Blume–Emery–Griffiths model on the simple cubic lattice, with J₁, J₂, J₃, J₄, K₁ and D

The infinite simple cubic lattice consists of the integer points (x, y, z), with metric R² = x² + y² + z². Each site has a spin S = 0 or ±1, and H = Σ J SᵢSⱼ + Σ K Sᵢ²Sⱼ² + Σ D Sᵢ², counting each pair once, with couplings labelled by symmetry class.

class | R² | example | pairs per site
1 | 1 | (0,0,0) to (1,0,0) | 3
2 | 2 | (0,0,0) to (1,1,0) | 6
3 | 3 | (0,0,0) to (1,1,1) | 4
4 | 4 | (0,0,0) to (2,0,0) | 3

Bound the ground-state energy per site, E₀, for (J₁, J₂, J₃, J₄, K₁, D) = (5, 2, −2, 1, 4, 3), (−5, −1, 2, 1, −3, 7) and (10, 1, −2, 3, −7, 8).

With spatial averages Q = ⟨S²⟩, C = ⟨SᵢSⱼ⟩ and X = ⟨Sᵢ²Sⱼ²⟩, the energy per site is E = 3J₁C₁ + 6J₂C₂ + 4J₃C₃ + 3J₄C₄ + 3K₁X₁ + DQ. An inequality that holds in every state of a small cluster can be averaged over all the cluster's symmetry images. That makes it a linear constraint on these moments in any configuration, periodic or not. Below, a, b, c, … are the values on a cluster's sites, in order, and brackets give the classes of their pairs. Each step adds a constraint that the last optimum violates, and minimizes E again. The steps were picked from a wider search, with the final certificate known.

For (5, 2, −2, 1, 4, 3), E = 3Q + 15C₁ + 12C₂ − 8C₃ + 3C₄ + 12X₁. Term by term, E ≥ −38 at the moments (Q, C₁, C₂, C₃, C₄, X₁) = (0, −1, −1, 1, −1, 0).
On the pair a (0,0,0), b (1,1,1) [in class 3], the integer N = b−a has ⟨N⟩ = 0 and ⟨N²⟩ = 2Q − 2C₃, so N(N−1) ≥ 0 gives L₁ = Q − C₃ ≥ 0. It was −1 at the last optimum; now linear programming gives E ≥ −35 at (1, −1, −1, 1, −1, 0).
On (0,0,0), (1,0,0) [in class 1], ab + a²b² ≥ 0 in all 3² states, so L₂ = C₁ + X₁ ≥ 0. It was −1; now E ≥ −23 at (1, −1, −1, 1, −1, 1).
On the triangle a (0,0,0), b (2,0,0), c (1,1,1) [ac, bc in class 3; ab in 4], (2c−a−b)(2c−a−b−1) ≥ 0 gives L₃ = 3Q − 4C₃ + C₄ ≥ 0. It was −2; now E ≥ −19 at (1, −1, −1, 1/2, −1, 1).
On the tetrahedron a (−1,0,0), b (1,0,0), c (0,−1,1), d (0,1,1) [ac, ad, bc, bd in 3; ab, cd in 4], N = c+d−a−b has ⟨N⟩ = 0 and ⟨N²⟩ = 4Q − 8C₃ + 4C₄, so N(N−1) ≥ 0 gives L₄ = Q − 2C₃ + C₄ ≥ 0. It was −1; now E ≥ −17 at (1, −1, −1, 1, 1, 1).
On the tetrahedron a (0,0,0), b (1,0,0), c (0,1,0), d (0,0,1), add these lines, whose means follow the arrows:
  −2a² → −2Q
  ab + ac + ad → 3C₁
  2(bc + bd + cd) → 6C₂
  a²b² + a²c² + a²d² → 3X₁
Over 3⁴ states the least sum is −2, so L₅ = 2 − 2Q + 3C₁ + 6C₂ + 3X₁ ≥ 0. It was −6; now E ≥ −7 at (0, −1, −1/3, 0, 0, 1).
On (0,0,0), (1,1,0) [in class 2], a² + b² + 2ab ≥ 0 in all 3² states, so L₆ = Q + C₂ ≥ 0. It was −1/3; now E ≥ −13/2 at (1/4, −1, −1/4, 1/4, 1/4, 1).
On the square a (0,0,0), b (1,0,0), c (0,1,0), d (1,1,0), add:
  a² + b² + c² + d² → 4Q
  2(ab + ac + bd + cd) → 8C₁
  2(ad + bc) → 4C₂
Over 3⁴ states the least sum is 0, so L₇ = Q + 2C₁ + C₂ ≥ 0. It was −2; now E ≥ −7/2 at (1/4, 0, −1/4, 1/4, 1/4, 0).
The certificate is E + 7/2 = 2L₁ + (27/4)L₂ + 3L₄ + (7/4)L₅ + (3/2)L₇, in which no term is negative. From above, a search of periodic cells suggests S = −1 at (0,0,0); S = +1 at (0,0,1); otherwise S = 0, with periods (1,1,1), (1,−1,1), (−1,1,1) (4-site cell). Per cell SᵢSⱼ sums to −2 over 12, −4 over 24, 8 over 16 and 6 over 12 pairs, and the moments are (1/2, −1/6, −1/6, 1/2, 1/2, 1/6), so E₀ = −7/2.
Relative to the ordering energy (a uniformly random configuration’s energy minus this one’s), 22/3 + 7/2 = 65/6, the gap went 318%, 291%, 180%, 143%, 125%, 32%, 28%, 0, and dropping one constraint reopens it to 42% (L₂), 18% (L₄), 97% (L₅) or 28% (L₇). Dropping just L₁ costs nothing. The simpler choice of S = 0 everywhere has moments (0, 0, 0, 0, 0, 0), so the certificate's nonzero term is L₅ = 2, and it lies (7/4)·2 = 7/2 above the lower bound.

For (−5, −1, 2, 1, −3, 7), E = 7Q − 15C₁ − 6C₂ + 8C₃ + 3C₄ − 9X₁. With L₁ to L₇, E ≥ −41 at (0, 1, 1, −1, −1, 1).
On the sites of L₂, (a−b)(a−b−1) ≥ 0 gives L₈ = Q − C₁ ≥ 0. It was −1; now E ≥ −34 at (1, 1, 1, −1, −1, 1).
On (0,0,0), (1,0,0), (2,0,0) [ab, bc in 1; ac in 4], (2b−a−c)(2b−a−c−1) ≥ 0 gives L₉ = 3Q − 4C₁ + C₄ ≥ 0. It was −2; now E ≥ −28 at (1, 1, 1, −1, 1, 1).
On (0,0,0), (1,1,0), (0,0,1) [ac in 1; ab in 2; bc in 3], (2a−b−c)(2a−b−c−1) ≥ 0 gives L₁₀ = 3Q − 2C₁ − 2C₂ + C₃ ≥ 0. It was −2; now E ≥ −47/2 at (1, 1/2, 1/2, −1, −1, 1).
On the sites of L₁₀, a² + c² − ab − ac + bc − a²c² ≥ 0 in all 3³ states, so L₁₁ = 2Q − C₁ − C₂ + C₃ − X₁ ≥ 0. It was −1; now E ≥ −35/2 at (1, 1/2, −1/2, −1, −1, 1).
On (0,0,0), (1,0,0), (0,1,0) [ab, ac in 1; bc in 2], 2a² + b² + c² − 2ab − 2ac + 2bc − a²b² − a²c² ≥ 0 in all 3³ states, so L₁₂ = 2Q − 2C₁ + C₂ − X₁ ≥ 0. It was −1/2; now E ≥ −67/4 at (1, 1/2, −1/4, −1, −1, 3/4).
On the sites of L₂, −a² − b² + a²b² ≥ −1 in all 3² states, so L₁₃ = 1 − 2Q + X₁ ≥ 0. It was −1/4; now E ≥ −33/2 at (1, 1/2, 0, −1/2, −1, 1).
On a (−1,0,0), b (0,0,0), c (1,0,0), d (0,1,0), e (0,1,1), add:
  3b² + 2d² + a² + c² + e² → 8Q
  2bd − 2(ab + bc + de) → −4C₁
  −2(ad + be + cd) → −6C₂
  2(ae + ce) → 4C₃
  2ac → 2C₄
  −(a²b² + b²c² + b²d² + d²e²) → −4X₁
Over 3⁵ states the least sum is 0, so L₁₄ = 4Q − 2C₁ − 3C₂ + 2C₃ + C₄ − 2X₁ ≥ 0. It was −1; now E ≥ −14 at (1, 1/3, −1/3, −1, −1/3, 1).
On the centred octahedron a (0,0,−1), b (0,−1,0), c (−1,0,0), d (0,0,0), e (1,0,0), f (0,1,0), g (0,0,1), add:
  14d² + a² + b² + c² + e² + f² + g² → 20Q
  −6(ad + bd + cd + de + df + dg) → −36C₁
  2(ab + ac + ae + af + bc + be + bg + cf + cg + ef + eg + fg) → 24C₂
  2(ag + bf + ce) → 6C₄
  −(a²d² + b²d² + c²d² + d²e² + d²f² + d²g²) → −6X₁
Over 3⁷ states the least sum is 0, so L₁₅ = 10Q − 18C₁ + 12C₂ + 3C₄ − 3X₁ ≥ 0. It was −4; now E ≥ −13 at (1, 2/3, 1/3, 0, 1/3, 1).
The certificate is E + 13 = (7/2)L₁₁ + (5/4)L₁₂ + L₁₃ + (9/4)L₁₄ + (1/4)L₁₅ + 12(1 − Q). Take S = −1 where z ≡ 0, 1 mod 4; otherwise S = +1 (4-site cell). Per cell SᵢSⱼ sums to 8 over 12, 8 over 24, 0 over 16 and 4 over 12 pairs, which matches the optimum, so E₀ = −13.
Relative to the ordering energy, 2/3 + 13 = 41/3, the gap went 205%, 154%, 110%, 77%, 33%, 27%, 26%, 7.3%, 0, and dropping one constraint reopens it to 11% (L₁₁), 1.7% (L₁₂), 1.6% (L₁₃), 20% (L₁₄) or 7.3% (L₁₅). For general couplings the multipliers are (3J₁ + 12J₂ + 20J₃ − 6J₄)/2 on L₁₁, (−15J₁ − 36J₂ − 44J₃ − 18J₄)/4 on L₁₂, 3K₁ − 3J₁ − 6J₂ − 4J₃ − 3J₄ on L₁₃, (6J₄ − 3J₁ − 12J₂ − 12J₃)/4 on L₁₄, (J₁ + 4J₂ + 4J₃ + 2J₄)/4 on L₁₅ and J₁ + 4J₂ + 4J₃ + 2J₄ − 6K₁ − D on (1 − Q). Varying J₃ alone, the proof holds for 7/4 ≤ J₃ ≤ 93/44. Below 7/4 the structure is beaten by S = −1 everywhere, with moments (1, 1, 1, 1, 1, 1).

For (10, 1, −2, 3, −7, 8), E = 8Q + 30C₁ + 6C₂ − 8C₃ + 9C₄ − 21X₁. With L₁ to L₁₅, E ≥ −46 at (1, −1, 1, 0, −1, 1).
On the sites of L₉, a² + 2b² + c² + 2ab + 2ac + 2bc − a²b² − b²c² ≥ 0 in all 3³ states, so L₁₆ = 2Q + 2C₁ + C₄ − X₁ ≥ 0. It was −2; now E ≥ −36 at (1, −1, 1, 1, 1, 1).
On the sites of L₁₀, a² + c² − ab + ac − bc − a²c² ≥ 0 in all 3³ states, so L₁₇ = 2Q + C₁ − C₂ − C₃ − X₁ ≥ 0. It was −2; now E ≥ −32 at (1, −1/2, 0, 1/2, 0, 1).
On the sites of L₁₅, add:
  14d² + a² + b² + c² + e² + f² + g² → 20Q
  6(ad + bd + cd + de + df + dg) → 36C₁
  2(ab + ac + ae + af + bc + be + bg + cf + cg + ef + eg + fg) → 24C₂
  2(ag + bf + ce) → 6C₄
  −(a²d² + b²d² + c²d² + d²e² + d²f² + d²g²) → −6X₁
Over 3⁷ states the least sum is 0, so L₁₈ = 10Q + 18C₁ + 12C₂ + 3C₄ − 3X₁ ≥ 0. It was −2; now E ≥ −272/9 at (1, −4/9, 1/9, 4/9, −1/9, 1).
On a (1,1,−1), b (0,0,0), c (1,0,0), d (2,0,0), e (0,1,0), f (2,1,0), g (0,2,0), k (1,2,0), l (2,2,0), m (1,1,1), add:
  2(b² + c² + d² + e² + f² + g² + k² + l²) → 16Q
  2(bc + be + cd + df + eg + fl + gk + kl) → 16C₁
  ce + cf + ek + fk − 2(ac + ae + af + ak + cm + em + fm + km) → −12C₂
  −2(ab + ad + ag + al + bm + dm + gm + lm) → −16C₃
  4am + bd + bg + dl + gl → 8C₄
  −(b²c² + b²e² + c²d² + d²f² + e²g² + f²l² + g²k² + k²l²) → −8X₁
Over 3¹⁰ states the least sum is −4, so L₁₉ = 1 + 4Q + 4C₁ − 3C₂ − 4C₃ + 2C₄ − 2X₁ ≥ 0. It was −10/9; now E ≥ −28 at (1, −2/3, 1/3, 0, 1/3, 1).
The certificate is E + 28 = 2L₁₆ + L₁₈ + 2L₁₉ + 14(1 − Q) + 12(1 − X₁). Take S = −1 where 2x + 2y + z ≡ 0, 1 mod 4; otherwise S = +1 (4-site cell). Per cell SᵢSⱼ sums to −8 over 12, 8 over 24, 0 over 16 and 4 over 12 pairs, which matches the optimum, so E₀ = −28.
Relative to the ordering energy, −4 + 28 = 24, the gap went 75%, 33%, 17%, 9.3%, 0, and dropping one constraint reopens it to 7.4% (L₁₆), 13% (L₁₈) or 9.3% (L₁₉). For general couplings the multipliers are 3J₁ − 6J₂ + 3J₃ − 6J₄ on L₇, (3J₁ − 12J₂ + 14J₃ + 6J₄)/4 on L₁₆, (4J₂ + 2J₄ − J₁ − 2J₃)/4 on L₁₈, −J₃ on L₁₉, 2J₁ − 2J₂ + J₃ + 2J₄ − D on (1 − Q) and −3J₄ − 3K₁ on (1 − X₁). Varying J₃ alone, the proof holds for −2 ≤ J₃ ≤ 0. Above 0 the structure is beaten by S = −1 where x + y + z ≡ 0 mod 2; otherwise S = +1 (2-site cell), with moments (1, −1, 1, −1, 1, 1).

The searches whose results were kept took 1 s.